A Delsarte–Yudin test of 8 mutually unbiased real bases in dimension 16 as a ground state of (1 − r²)³ on ℝP¹⁵

N = 128 undirected axes in ℝ¹⁶ act as classical particles. Two at an angle θ have the distance r = sin θ. The energy E sums (1 − r²)³ over all 8128 pairs, and E₀ is its minimum. The candidate is 8 of the 9 mutually unbiased bases that are known to exist here.

Bounds are rounded outwards (lower ones down, upper ones up). Unlike other decimals, differences from a bound (also as percentages) use its printed value.

A vector is orthogonal to the 15 others of its basis, and has squared overlap 1/16 with the 112 in other bases.

With t = cos²θ, a pair has f(t) = t³. The zonal polynomials of ℝP¹⁵ are P₁ = (16t − 1)/15, P₂ = (120t² − 36t + 1)/85, P₃ = (704t³ − 440t² + 60t − 1)/323, … Decimals are calculated from unrounded values, and then rounded.
t | partners n | f | P₁ | P₂ | P₃
0 | 15 | 0 | −1/15 | 1/85 | −1/323
1/16 | 112 | 1/4096 | 0 | −5/544 | 77/20672
So E/N = ½ Σ n f = 7/512. The candidate's structure factors S_k = 1 + Σ n P_k are S₁ = 0, S₂ = 5/34, S₃ = 1771/1292, so it's a 1-design. Any configuration's S_k are sums of squares, and for h = Σ c_k P_k,
2E/N = 128c₀ − h(1) + Σ n (f − h) + Σ_(k≥1) c_k S_k.
A bound needs h ≤ f and c₁, c₂, … ≥ 0.

Interpolating f at its own 0, 1/16, 1/16 gives Newton coefficients 0, 1/256, 1/8, and h = 13/12288 + (129/4096) P₁ + (17/192) P₂. It proves E₀/N ≥ 0.00716, and misses the candidate by (c₂S₂)/2 ≈ 0.00651.

With S₁ = 0 the 127 partners have the mean t = 7/127, so Jensen's inequality suggests a tangent nearby. At t = 1/18, f = 1/5832 and f′ = 1/108, so the tangent is h = 11/46656 + (5/576) P₁. The slack f − h = (1/9)(t − 1/18)²(1 + 9t) is nonnegative on [0, 1). Hence E₀/N ≥ (128c₀ − h(1))/2 = (128 × 11/46656 − 13/1458)/2, and
0.01063 ≤ E₀/N ≤ 0.01368.

These bounds differ by 0.00305, which is 22% of the upper bound. Of the slack, 84.6% comes from t = 0 and 15.4% from t = 1/16. The best of 37 numerical descents stops 0.0072 per particle above the candidate, so its optimality is left open here.